Conditions for an energy difference from 2-RDM bounds: two Fe–H σ bonds of FeH₄ with its Fe–H2, Fe–H3, Fe–H4 and Fe–H5 bonds stretched to 3.95 Å

FeH₄, tetrahedral at the metal, with its Fe–H2, Fe–H3, Fe–H4 and Fe–H5 bonds stretched from 1.60 to 3.95 Å. We keep 4 electrons in 4 localized RHF/def2-SVP orbitals, and freeze the other 26. Filled in the mean field: 1 = σ(Fe–H4), 2 = σ(Fe–H5). Empty: 3 = σ*(Fe–H4), 4 = σ*(Fe–H5).

H = Σ h_pq E_pq + ½ Σ (pq|rs)(E_pq E_rs − δ_qr E_ps), where E_pq = a_p†a_q + b_p†b_q, and a and b annihilate up and down electrons. Our bounds are for this finite model, defined by these rounded integrals, with h_pq = h_qp, (pq|rs) = (qp|rs) = (rs|pq) and all others zero. All energies are in millihartree.
h11 = −1011, h22 = −1011, h33 = −1069, h44 = −1069, h12 = 27, h13 = −163, h14 = 35, h23 = 35, h24 = −163, h34 = 49
(11|11) = 355, (11|22) = 183, (11|33) = 366, (11|44) = 227, (22|22) = 355, (22|33) = 227, (22|44) = 366, (33|33) = 410, (33|44) = 288, (44|44) = 410
(12|12) = 7, (13|13) = 219, (14|14) = 10, (23|23) = 10, (24|24) = 219, (34|34) = 15
(11|12) = −14, (11|13) = −27, (11|14) = −14, (11|23) = −22, (11|24) = 99, (11|34) = −21, (22|12) = −14, (22|13) = 99, (22|14) = −22, (22|23) = −14, (22|24) = −27, (22|34) = −21, (33|12) = −24, (33|13) = 41, (33|14) = −26, (33|23) = −31, (33|24) = 139, (33|34) = −33, (44|12) = −24, (44|13) = 139, (44|14) = −31, (44|23) = −26, (44|24) = 41, (44|34) = −33
(12|13) = −22, (12|14) = 8, (12|23) = 8, (12|24) = −22, (12|34) = 10, (13|14) = −24, (13|23) = −21, (13|24) = 92, (13|34) = −25, (14|23) = 10, (14|24) = −21, (14|34) = 12, (23|24) = −24, (23|34) = 12, (24|34) = −25

Let Δ be the energy of the lowest doublet with 3 electrons less that of the lowest singlet with 4, which is an ionization energy within these orbitals. The difference of two lower bounds only estimates Δ. A rigorous window takes each lower bound against the other state's upper bound, so its width is the sum of the two gaps. Which conditions narrow it? The variational 2-RDM (two-electron reduced density matrix) lower bound, or bootstrap, is a semidefinite program. Its unknowns are the one- and two-body moments (expectation values), and it minimizes ⟨H⟩ under conditions that the true state meets. The moments that it finds, the minimizer, need not be those of any state. They can be taken real, and averaged over spin rotations. For an open shell, averaging over rotations makes the program smaller but the bound weaker. We start with the sum rules ⟨N⟩ = 4, ⟨E_pq N⟩ = 4⟨E_pq⟩ and ⟨S²⟩ = 0 for the singlet, or ⟨N⟩ = 3, ⟨E_pq N⟩ = 3⟨E_pq⟩ and ⟨S²⟩ = ¾ for the doublet, and with ⟨O†O⟩ ≥ 0 for every O that removes two electrons (the P condition), adds two (Q) or moves one (G). At each step we try further conditions, going on to larger ones, up to a limit, if none gains much. We shortlist them by their results, and from that list keep for both states the cheapest that narrows the window at least nine tenths as much as the best. Where a cost differs between the states we give the larger.

For orbital 1, say, α1 = a1†a1, β1 = b1†b1, α1′ = 1 − α1, n1 = E11, m1 = 2 − n1, q1 = n1 − 1, S1 is its spin, and s1 projects on single occupation. Numbers are computed in floating point unless they are called proved. Proved bounds are rounded outwards. Unproved energies and gains can be off by 1 in their last digit, as we round them so that they add up. Working uses the printed numbers, an expectation value given without working uses the unrounded moments, and a 0 may be a small number rounded.

The upper bounds come from trial states. Their main configurations are given as the number of electrons in each orbital, with their weights rounded down.
With 4 electrons, the lowest singlet eigenvector is at −2983.662, with 2200 27.4%, 1111 25.2%, 0220 17.1%, 2002 17.1%, 0022 10.3%, 1210 0.70%.
With 3 electrons, the lowest doublet eigenvector is at −2663.857, with 1110 24.9%, 1101 24.9%, 1011 13.4%, 0111 13.4%, 2100 4.7%, 1200 4.7%.
They put Δ at 319.805.

Step 1. P, Q and G leave gaps of 3.046 and 1.104. So the difference of the two lower bounds has an error of +1.942, and the window on Δ has width 4.150.

We look at the singlet. We show a few of the moments, rounded, in units of 10⁻⁴. We mostly pick ones that differ a lot from the trial state's, or that a test below depends on.
moment | meaning | trial state | minimizer
q3 | excess electrons in σ*(Fe–H4) | −1743 | −1863
q1q2 | excess electrons in σ(Fe–H4) times excess electrons in σ(Fe–H5) | 336 | −1972
q3q4 | excess electrons in σ*(Fe–H4) times excess electrons in σ*(Fe–H5) | 349 | −1877
S3·S4 | spin correlation of σ*(Fe–H4) and σ*(Fe–H5) | −1251 | −1564
E41 | an electron from σ(Fe–H4) to σ*(Fe–H5) | 90 | 35
E32n3 | an electron from σ(Fe–H5) to σ*(Fe–H4), times electrons in σ*(Fe–H4) | 56 | 435
E41E32 | electrons from σ(Fe–H4) to σ*(Fe–H5) and from σ(Fe–H5) to σ*(Fe–H4) | −7325 | −5314
Against the trial state, the minimizer changes the terms of H that move no electrons by −7.89. Among the others, it saves most on moving two electrons from σ(Fe–H4) and σ(Fe–H5) to σ*(Fe–H4) and σ*(Fe–H5) (−18.28).

To find the numbered tests, we scan thousands of simple inequalities at the minimizer, and pick a few that it breaks, favouring short ones with a large estimated gain.

Erdahl's T2 condition is ⟨O†O + OO†⟩ ≥ 0 for any sum O of products of a creator followed by two annihilators. The three-body terms cancel. T2′ extends T2 by letting each of its two squares add its own single annihilators, on any of the same orbitals, to O.
(1) This tests the amplitude for moving a pair from σ(Fe–H4) to σ*(Fe–H4) with the T2′ operators u = E13a3, v = q3a1 and w = n4a1, writing (u,v) for ⟨u†v + vu†⟩.
(u,u) = ⟨½ − ½ s3 − ½ q1q3⟩ = 5000 − ½(2676) − ½(−7316) = 7320
(v,v) = ⟨1 − s3⟩ = 10000 − 2676 = 7324
(w,w) = ⟨2 + 2 q4 − s4⟩ = 20000 + 2(−1863) − 2676 = 13598
(u,v) = ⟨−E31²⟩ = 7048
(u,w) = 0
(v,w) = ⟨q3 + q3q4⟩ = −1863 + (−1877) = −3740
For O = 4u − 4v − w, (O,O) = 16(7320) + 16(7324) + 13598 − 32(7048) − 8(0) + 8(−3740) = −7554, which is impossible. The trial state gives 9827.

(2) This tests the amplitude for moving an electron from σ(Fe–H5) to σ*(Fe–H4) with the T2 operators u = b3†a3a4, v = b3†a2a4 and w = b2†a2a4.
(u,u) = ⟨α3β3′α4 + α3′β3α4′⟩ = ⟨½ s3 + ⅔ S3·S4⟩ = ½(2676) + ⅔(−1564) ≈ 295
(v,v) = ⟨α2β3′α4 + α2′β3α4′⟩ = ⟨¼ − ¼ q2q3 + ¼ q2q4 − ¼ q3q4 + ⅓ S2·S3 + ⅓ S2·S4 + ⅓ S3·S4⟩ = 2500 − ¼(1869) + ¼(−7316) − ¼(−1877) + ⅓(−1038) + ⅓(595) + ⅓(−1564) = 4
(w,w) = ⟨α2β2′α4 + α2′β2α4′⟩ = ⟨½ s2 + ⅔ S2·S4⟩ = ½(2581) + ⅔(595) ≈ 1687
(u,v) = ⟨−a3†a2β3 + a3†a2α4⟩ = ⟨⅙ E32 − ½ E32n3 + ⅙ E32q4 − ⅙ E42E34⟩ = ⅙(35) − ½(435) + ⅙(167) − ⅙(14) ≈ −186
(u,w) = ⟨−a2†b3†b2a3⟩ = ⟨⅔ S2·S3⟩ = ⅔(−1038) = −692
(v,w) = ⟨b3†b2 − b3†b2α2 − b3†b2α4⟩ = ⟨−⅓ E32 + ½ E32m2 − ⅓ E32q4 − ⅙ E42E34⟩ = −⅓(35) + ½(428) − ⅓(167) − ⅙(14) ≈ 144
For O = 3u + 2v + w, (O,O) = 9(295) + 4(4) + 1687 + 12(−186) + 6(−692) + 4(144) = −1450, which is impossible. The trial state gives 1005. Mixing in 1450/2455 ≈ 59% of the trial state would repair it, so alone it can close at most that much of the gap.

We look at the doublet.
moment | meaning | trial state | minimizer
s1 | σ(Fe–H4) singly occupied | 7180 | 5598
S3·S4 | spin correlation of σ*(Fe–H4) and σ*(Fe–H5) | −1122 | 181
E31² | a pair from σ(Fe–H4) to σ*(Fe–H4) | −1138 | −2236
E12E43 | electrons from σ(Fe–H5) to σ(Fe–H4) and from σ*(Fe–H4) to σ*(Fe–H5) | 3373 | −932
E21E42 | electrons from σ(Fe–H4) to σ(Fe–H5) and from σ(Fe–H5) to σ*(Fe–H5) | 2018 | −451
Against the trial state, the minimizer changes the terms of H that move no electrons by +50.95. Among the others, it saves most on moving two electrons from σ(Fe–H5) and σ*(Fe–H4) to σ(Fe–H4) and σ*(Fe–H5) (−27.36), then a pair from σ(Fe–H4) to σ*(Fe–H4) (−24.04), then a pair from σ(Fe–H5) to σ*(Fe–H5) (−24.04).

(3) This tests the amplitude for moving an electron from σ(Fe–H4) to σ*(Fe–H5) with the T2 operators u = b1†a1a2, v = b1†a2a4 and w = b1†a1a4.
(u,u) = ⟨α1β1′α2 + α1′β1α2′⟩ = ⟨½ s1 + ⅔ S1·S2⟩ = 847
(v,v) = ⟨β1′α2α4 + β1α2′α4′⟩ = ⟨¼ − ¼ q1q2 − ¼ q1q4 + ¼ q2q4 + ⅓ S1·S2 + ⅓ S1·S4 + ⅓ S2·S4⟩ = 906
(w,w) = ⟨α1β1′α4 + α1′β1α4′⟩ = ⟨½ s1 + ⅔ S1·S4⟩ = 1969
(u,v) = ⟨a4†a1β1 − a4†a1α2⟩ = ⟨⅓ E41 − ½ E41m1 − ⅙ E41q2 + ⅙ E21E42⟩ = −984
(u,w) = ⟨a4†a2α1 − a4†a2β1⟩ = ⟨−⅙ E42 − ⅙ E42q1 − ⅓ E12E41⟩ = 700
(v,w) = ⟨−a2†a1β1 + a2†a1α4⟩ = ⟨−⅓ E21 + ½ E21m1 + ⅙ E21q4 − ⅙ E41E24⟩ = 330
For O = 2u + 2v − w, (O,O) = 4(847) + 4(906) + 1969 + 8(−984) − 4(700) − 4(330) = −3011, which is impossible. The trial state gives 9082.

T1 is like T2, but for products of three annihilators. Braces limit O to some orbitals. Doublet or quartet limits O to that spin. We can ask that a few orbitals have a positive reduced density matrix, with only the electron numbers and spins that the other orbitals can complete. Its higher moments are new unknowns, shared with any other condition on those orbitals.
A condition's cost is its number of Lagrange multipliers: one for an equation or inequality, and r(r + 1)/2 for each spin block with r rows, which makes 424 for P, Q and G. Its gain is the rise in the bound when we add it and solve again.
To search for good orbitals for a type of condition, we estimate the gains of many choices for one state, solve with up to three of the most promising, and list the best for that state. Other candidates may just take the orbitals of a numbered test. In all we solve with 13 conditions, and list 7.
condition | cost | singlet's gain | doublet's gain | error | width
(2) alone | 1 | 0.192 | 0.000 | +1.750 | 3.958
quartet T2 on {1,2} | 3 | 0.000 | 0.000 | +1.942 | 4.150
(1) for every choice of orbitals | 24 | 0.129 | 0.000 | +1.813 | 4.021
(3) for every choice of orbitals | 24 | 0.000 | 0.030 | +1.972 | 4.120
T1 on {1,2,4} | 37 | 0.651 | 0.570 | +1.861 | 2.929
T2 on {1,2} | 39 | 0.000 | 0.000 | +1.942 | 4.150
density matrix of {1,2,4} | 78 | 1.623 | 0.800 | +1.119 | 1.727
We keep the density matrix of {1,2,4}, and the gaps become 1.423 and 0.304.

Step 2. The singlet has the larger gap.
moment | meaning | trial state | minimizer
S1·S2 | spin correlation of σ(Fe–H4) and σ(Fe–H5) | −1242 | −2016
S2·S4 | spin correlation of σ(Fe–H5) and σ*(Fe–H5) | 549 | 938
S3·S4 | spin correlation of σ*(Fe–H4) and σ*(Fe–H5) | −1251 | −2062
E12E43 | electrons from σ(Fe–H5) to σ(Fe–H4) and from σ*(Fe–H4) to σ*(Fe–H5) | −7291 | −8799
E41E32 | electrons from σ(Fe–H4) to σ*(Fe–H5) and from σ(Fe–H5) to σ*(Fe–H4) | −7325 | −8006

The negative eigenvalues of the whole T1 matrix, over spin orbitals, add up to −4400 in those units, with most weight on products of the orbitals 234 (18%), 124 (17%), 123 (12%) and 134 (9%). Those of T2 add up to −23685, led by 3†24 (5%), 1†24 (4%), 3†12 (4%) and 2†23 (4%).

(4) This tests the amplitude for moving two electrons from σ(Fe–H5) and σ*(Fe–H4) to σ(Fe–H4) and σ*(Fe–H5) with the T2 operators u = b4†a1a3, v = b1†a1a3 and w = b2†a1a4.
(u,u) = ⟨α1α3β4′ + α1′α3′β4⟩ = ⟨¼ + ¼ q1q3 − ¼ q1q4 − ¼ q3q4 + ⅓ S1·S3 + ⅓ S1·S4 + ⅓ S3·S4⟩ = 15
(v,v) = ⟨α1β1′α3 + α1′β1α3′⟩ = ⟨½ s1 + ⅔ S1·S3⟩ = 2612
(w,w) = ⟨α1β2′α4 + α1′β2α4′⟩ = ⟨¼ − ¼ q1q2 + ¼ q1q4 − ¼ q2q4 + ⅓ S1·S2 + ⅓ S1·S4 + ⅓ S2·S4⟩ = 3063
(u,v) = ⟨b4†b1 − b4†b1α1 − b4†b1α3⟩ = ⟨−⅓ E41 + ½ E41m1 − ⅓ E41q3 − ⅙ E31E43⟩ = −7
(u,w) = ⟨−a4†b4†b2a3⟩ = ⟨−½ E42E43⟩ = −269
(v,w) = ⟨−a4†b1†b2a3⟩ = ⟨−⅓ E12E43 − ⅙ E42E13⟩ = 2827
For O = 7u − 6v + 5w, (O,O) = 49(15) + 36(2612) + 25(3063) − 84(−7) + 70(−269) − 60(2827) = −16520, which is impossible. The trial state gives 3571. So alone it can close at most 16520/20091 ≈ 82% of the gap.

(5) This tests the amplitude for moving an electron from σ(Fe–H4) to σ*(Fe–H4) with the T2 operators u = E32a4, v = E34a2 and w = E14a2.
(u,u) = ⟨½ − ½ q2q3 + ½ q2q4 − ½ q3q4 − 2 S2·S3⟩ = 5874
(v,v) = ⟨½ − ½ q2q3 + ½ q2q4 − ½ q3q4 − 2 S3·S4⟩ = 6158
(w,w) = ⟨½ − ½ q1q2 − ½ q1q4 + ½ q2q4 − 2 S1·S4⟩ = 5880
(u,v) = ⟨−¼ + ¼ q2q3 − ¼ q2q4 + ¼ q3q4 + S2·S3 − S2·S4 + S3·S4⟩ = −5936
(u,w) = ⟨−½ E31 − ½ E21E32 − ½ E41E34⟩ = 22
(v,w) = ⟨½ E31 − ½ E31q2 + E41E34⟩ = −1584
For O = 5u + 5v + w, (O,O) = 25(5874) + 25(6158) + 5880 + 50(−5936) + 10(22) + 10(−1584) = −5740, which is impossible. The trial state gives 1122.

Three sets in braces give the orbitals for each of O's three factors.
We solve with 16 conditions, and list 8.
condition | cost | singlet's gain | doublet's gain | error | width
(4) alone | 1 | 0.181 | 0.000 | +0.938 | 1.546
T1 on {1,3} | 3 | 0.016 | 0.000 | +1.103 | 1.711
(5) with any coefficients | 6 | 0.121 | 0.000 | +0.998 | 1.606
T2 on {1,3}†{2}{4} | 13 | 0.138 | 0.000 | +0.981 | 1.589
(4) for every choice of orbitals | 24 | 0.181 | 0.000 | +0.938 | 1.546
T1 on {1,2,3} | 37 | 0.636 | 0.224 | +0.707 | 0.867
T2′ on {1,2} | 81 | 0.000 | 0.000 | +1.119 | 1.727
T2′ on {4}†{1,3}{1,2,3} | 142 | 0.562 | 0.208 | +0.765 | 0.957
We keep T1 on {1,2,3}, and the gaps become 0.787 and 0.080.

Step 3. The singlet has the larger gap.
moment | meaning | trial state | minimizer
s3 | σ*(Fe–H4) singly occupied | 2664 | 4564
s4 | σ*(Fe–H5) singly occupied | 2664 | 4542
S1·S4 | spin correlation of σ(Fe–H4) and σ*(Fe–H5) | −1296 | −2212
E12E43 | electrons from σ(Fe–H5) to σ(Fe–H4) and from σ*(Fe–H4) to σ*(Fe–H5) | −7291 | −9248
E41E32 | electrons from σ(Fe–H4) to σ*(Fe–H5) and from σ(Fe–H5) to σ*(Fe–H4) | −7325 | −8770

(6) This tests the amplitude for moving two electrons from σ(Fe–H5) and σ*(Fe–H4) to σ(Fe–H4) and σ*(Fe–H5) with the T2 operators u = E43a1, v = E21a1 and w = E23a3.
(u,u) = ⟨½ + ½ q1q3 − ½ q1q4 − ½ q3q4 − 2 S3·S4⟩ = 6794
(v,v) = ⟨½ − ½ s1 − ½ q1q2⟩ = 2771
(w,w) = ⟨½ − ½ s3 − ½ q2q3⟩ = 2718
(u,v) = ⟨½ E12E43⟩ = −4624
(u,w) = ⟨−½ E31E42 − ½ E41E32⟩ = 4583
(v,w) = ⟨½ E31²⟩ = −2615
For O = 3u + 2v − 2w, (O,O) = 9(6794) + 4(2771) + 4(2718) + 12(−4624) − 12(4583) − 8(−2615) = −6462, which is impossible. The trial state gives 4317. So alone it can close at most 6462/10779 ≈ 60% of the gap.

(7) This tests the amplitude for moving two electrons from σ(Fe–H5) and σ*(Fe–H4) to σ(Fe–H4) and σ*(Fe–H5) with the T2 operators u = b1†a1a4, v = b1†a2a3 and w = b3†a1a2.
(u,u) = ⟨α1β1′α4 + α1′β1α4′⟩ = ⟨½ s1 + ⅔ S1·S4⟩ = 784
(v,v) = ⟨β1′α2α3 + β1α2′α3′⟩ = ⟨¼ − ¼ q1q2 − ¼ q1q3 + ¼ q2q3 + ⅓ S1·S2 + ⅓ S1·S3 + ⅓ S2·S3⟩ = 2738
(w,w) = ⟨α1α2β3′ + α1′α2′β3⟩ = ⟨¼ + ¼ q1q2 − ¼ q1q3 − ¼ q2q3 + ⅓ S1·S2 + ⅓ S1·S3 + ⅓ S2·S3⟩ = 2708
(u,v) = ⟨a1†a4†a3a2⟩ = ⟨⅙ E12E43 − ⅙ E42E13⟩ = −1605
(u,w) = ⟨−a4†b3†b1a2⟩ = ⟨−⅓ E31E42 − ⅙ E41E32⟩ = 1594
(v,w) = ⟨a3†b3†b1a1⟩ = ⟨½ E31²⟩ = −2615
For O = 4u + v − w, (O,O) = 16(784) + 2738 + 2708 + 8(−1605) − 8(1594) − 2(−2615) = −2372, which is impossible. The trial state gives 1960.

We solve with 13 conditions, and list 7.
condition | cost | singlet's gain | doublet's gain | error | width
(6) alone | 1 | 0.115 | 0.000 | +0.592 | 0.752
(7) with any coefficients | 6 | 0.143 | 0.000 | +0.564 | 0.724
(6) for every choice of orbitals | 24 | 0.124 | 0.000 | +0.583 | 0.743
(7) for every choice of orbitals | 24 | 0.136 | 0.000 | +0.571 | 0.731
quartet T2 on {1,3,4} | 45 | 0.296 | 0.000 | +0.411 | 0.571
T2′ on {1,2} | 81 | 0.000 | 0.000 | +0.707 | 0.867
all of T1 | 220 | 0.760 | 0.058 | +0.005 | 0.049
We keep all of T1, and the gaps become 0.027 and 0.022.

For comparison, P, Q and G would leave 0.099 and 0.023 with all of T1 at a cost of 220, or 0.024 and 0.005 with all of T2′ at a cost of 2928.

For the member of the multiplet with Sz = S, which S₊ annihilates, instead of the average over rotations, P, Q and G alone would cost 1156 and leave an energy gap of 0.006 for the doublet.

For the conditions that we kept, the Lagrange multipliers write H as a constant plus terms with nonnegative expectation values (a sum-of-squares certificate, too long to print). Rounding them and the trial states, checking in exact arithmetic and rounding the result outwards proves −2983.690 ≤ E(singlet) ≤ −2983.662 and −2663.880 ≤ E(doublet) ≤ −2663.857.
So 319.782 ≤ Δ ≤ 319.833.